Delsarte–Yudin bounds for 40 particles on the sphere S² with the Riesz repulsion 1/r²

N = 40 classical particles lie on the unit sphere in ℝ³, and r is the chord between two. The energy E sums 1/r² over all 780 pairs, and E₀ is its minimum.

Bounds are rounded outwards (lower ones down, upper ones up). Gaps come from the printed bounds, and shares of the gap are rounded so that they add up.

With t = x·y = 1 − r²/2, a pair has f(t) = 1/(2 − 2t). The zonal polynomials of S² are P₁ = t, P₂ = (3t² − 1)/2, P₃ = (5t³ − 3t)/2, P₄ = (35t⁴ − 30t² + 3)/8, P₅ = (63t⁵ − 70t³ + 15t)/8, P₆ = (231t⁶ − 315t⁴ + 105t² − 5)/16, … By the addition theorem, each structure factor S_k = 1 + (1/20) Σ_pairs P_k(t) is a sum of squares. For h = Σ c_k P_k,
E = 800 c₀ − 20 h(1) + Σ_pairs (f − h) + 20 Σ_(k≥1) c_k S_k,
so E₀ ≥ 800 c₀ − 20 h(1) if h ≤ f and c₁, c₂, … ≥ 0.

Where should h touch f? The uniform moments are ⟨t^j⟩ = 0, 1/3, 0, 1/5, 0, 1/7, 0, 1/9, 0, … If S₁ to S_m vanished, a particle's 39 partners would have Σ t^j = 40⟨t^j⟩ − 1 = −1, 37/3, −1, 7, −1, 33/7, −1, 31/9, −1, … up to j = m. Rule m, the Gauss or Radau quadrature for these sums, puts w partners at each root t of a polynomial. As f's derivatives are nonnegative, its Hermite interpolant there is an h ≤ f. Each has c_k ≥ 0, and proves E₀ ≥ 20 Σ w f. The last column is the rule's own 1 + Σ w P_(m+1)(t), which no real configuration can make negative. The table skips some m, and its entries are calculated from the unrounded t and w.
m | polynomial | t (w) | f(t) | lower bound | S_(m+1)
1 | 39t + 1 | −1/39 (39) | 0.4875 | 380 | −18
2 | (t + 1)(57t − 17) | −1 (9.73), 0.298 (29.27) | 0.2500, 0.7125 | 465 | −20
3 | 54t² + 3t − 17 | −0.590 (19.43), 0.534 (19.57) | 0.3146, 1.073 | 542 | −13
4 | (t + 1)(85t² − 28t − 17) | −1 (4.31), −0.312 (19.87), 0.641 (14.82) | 0.2500, 0.3811, 1.394 | 586.1 | −14
5 | 155t³ + 15t² − 87t − 3 | −0.782 (10.72), −0.034 (17.19), 0.720 (11.08) | 0.2805, 0.4834, 1.786 | 622.3 | −10
7 | 42t⁴ + 7t³ − 33t² − 3t + 3 | −0.868 (6.62), −0.372 (12.44), 0.279 (12.56), 0.794 (7.38) | 0.2677, 0.3645, 0.6935, 2.424 | 658.3 | −7.3
8 | (t + 1)(63t⁴ − 14t³ − 42t² + 6t + 3) | −1 (1.5), −0.738 (8.38), −0.217 (11.77), 0.367 (10.87), 0.810 (6.48) | 0.2500, 0.2877, 0.4108, 0.7896, 2.637 | 665.83 | −6.1
9 | 189t⁵ + 63t⁴ − 182t³ − 42t² + 33t + 3 | −0.915 (4.29), −0.581 (8.74), −0.085 (10.59), 0.428 (9.45), 0.820 (5.93) | 0.2611, 0.3163, 0.4608, 0.8738, 2.776 | 669.58 | −2.8
10 | (t + 1)(231t⁵ + 21t⁴ − 210t³ − 14t² + 35t + 1) | −1 (0.89), −0.840 (5.25), −0.493 (8.42), −0.028 (9.79), 0.448 (8.87), 0.822 (5.78) | 0.2500, 0.2717, 0.3350, 0.4862, 0.9059, 2.814 | 670.41 | 2.2
At m = 11, 462t⁶ + 693t⁵ − 315t⁴ − 630t³ + 105t + 5 has a root outside (−1, 1). Rule 10 has S₁₂ = 11, S₁₃ = −2.4, S₁₄ = −2.2, S₁₅ = 0.55, S₁₆ = 0.40.

For an explicit h of degree 5, round the nodes to −0.8, −0.8, 0, 0, 0.7, 0.7 (doubled where h is tangent). Calculated unrounded and shown to 4 decimals, f's divided differences are
order 0: 0.2778, 0.2778, 0.5, 0.5, 1.6667, 1.6667
order 1: 0.1543, 0.2778, 0.5, 1.6667, 5.5556
order 2: 0.1543, 0.2778, 1.6667, 5.5556
order 3: 0.1543, 0.9259, 5.5556
order 4: 0.5144, 3.0864
order 5: 1.7147
h = 0.2778 + 0.1543(t + 0.8) + 0.1543(t + 0.8)² + 0.1543(t + 0.8)²t + 0.5144(t + 0.8)²t² + 1.7147(t + 0.8)²t²(t − 0.7)
= 0.5 + 0.5t − 0.0377t² + 0.1543t³ + 2.0576t⁴ + 1.7147t⁵
= 0.8989 + 1.3275 P₁ + 1.1506 P₂ + 0.8238 P₃ + 0.4703 P₄ + 0.2177 P₅.
Here f − h = (t + 0.8)²t²(t − 0.7)² f⁽⁶⁾(ξ)/720 ≥ 0, h(1) = 4.889 and E₀ ≥ 621.

Rule 10 violates S₁₃ ≥ 0. Linear programs go further, with h ≤ f proved in interval arithmetic.
degree | k > 10 held at S_k ≈ 0 | nearest shells t (w) with w ≥ 0.01, uncertified | lower bound | next S_k ≤ −0.002 (k ≤ 30) | seconds
13 | 13 | −0.023 (9.68), 0.449 (8.83), 0.822 (5.77) | 670.45 | S₁₄ = −4.6 | 0.05
14 | 13, 14 | 0.002 (8.8), 0.454 (8.66), 0.823 (5.75) | 670.54 | S₁₅ = −4.3 | 0.05
15 | 13, 14, 15 | 0.074 (5.8), 0.461 (8.33), 0.823 (5.71) | 670.65 | S₁₆ = −4.3 | 0.05
16 | 13, 14, 15, 16 | 0.2 (3.42), 0.472 (7.64), 0.824 (5.68) | 670.77 | S₁₇ = −3.7 | 0.06
30 | 13, 14, 15, 16, 17, 18, 19, 22, 25, 26, 27, 30 | 0.362 (4.87), 0.511 (4.7), 0.824 (5.61) | 670.94 | – | 0.1

The best of 1000 numerical descents has, numerically, the point group Td, 4 kinds of site (12 + 12 + 12 + 4) and the Delaunay coordinations 5 (×12), 6 (×28), with t from −0.993 to 0.849. Its verified energy gives 670.94 ≤ E₀ ≤ 672.31. Relative to the upper bound, the gap is 43% at degree 1, 31% at 2, 19% at 3, 13% at 4, 7.4% at 5, 2.1% at 7, 0.96% at 8, 0.41% at 9, 0.28% at 10, 0.28% at 13, 0.26% at 14, 0.25% at 15, 0.23% at 16 and 0.20% at 30.

Of the remaining gap of 1.37, Σ (f − h) supplies 51.4% (all shares are uncertified, and from unrounded values). Here the trial's pairs are assigned to the relaxed optimum's nearest shell in t, for the first 7 of 12:
r | partners, relaxed | partners, trial | share of gap
0.593 | 5.61 | 5.7 | 49.7%
0.989 | 4.70 | 4.8 | 1.2%
1.129 | 4.87 | 5.1 | 0.4%
1.420 | 7.03 | 6 | 0.1%
1.562 | 3.67 | 5.1 | under 0.1%
1.721 | 2.95 | 1.8 | under 0.1%
1.764 | 3.61 | 4.2 | under 0.1%
The S_k supply 48.6%, with 14.7% from those that the next table leaves out. Forbidding P_k at degree 30 adds the last column to the relative gap. A 0 means zero within the solvers' tolerance.
k | c_k | relaxed S_k | trial S_k | share of gap | loss
1 | 1.79 | 0 | 0 | 0% | 65%
2 | 1.84 | 0 | 0 | 0% | 39%
6 | 0.630 | 0 | 0.013 | 11.7% | 5.9%
8 | 0.195 | 0 | 0.023 | 6.5% | 1.6%
9 | 0.0804 | 0 | 0.046 | 5.4% | 0.65%
10 | 0.0210 | 0 | 0.078 | 2.4% | 0.070%
11 | 0 | 4.5 | 5.2 | 0% | 0
12 | 0 | 5.5 | 4.0 | 0% | 0
13 | 0.00703 | 0 | 0.041 | 0.4% | 0.034%
14 | 0.0127 | 0 | 0.40 | 7.5% | 0.041%

No slack term can exceed the gap, so a ground state has every r ≥ 0.37 (by interval bounds on the last f − h; the trial's least is 0.550) and S₁ ≤ 1.37/(20c₁) ≤ 0.039, or |Σx| ≤ 1.3.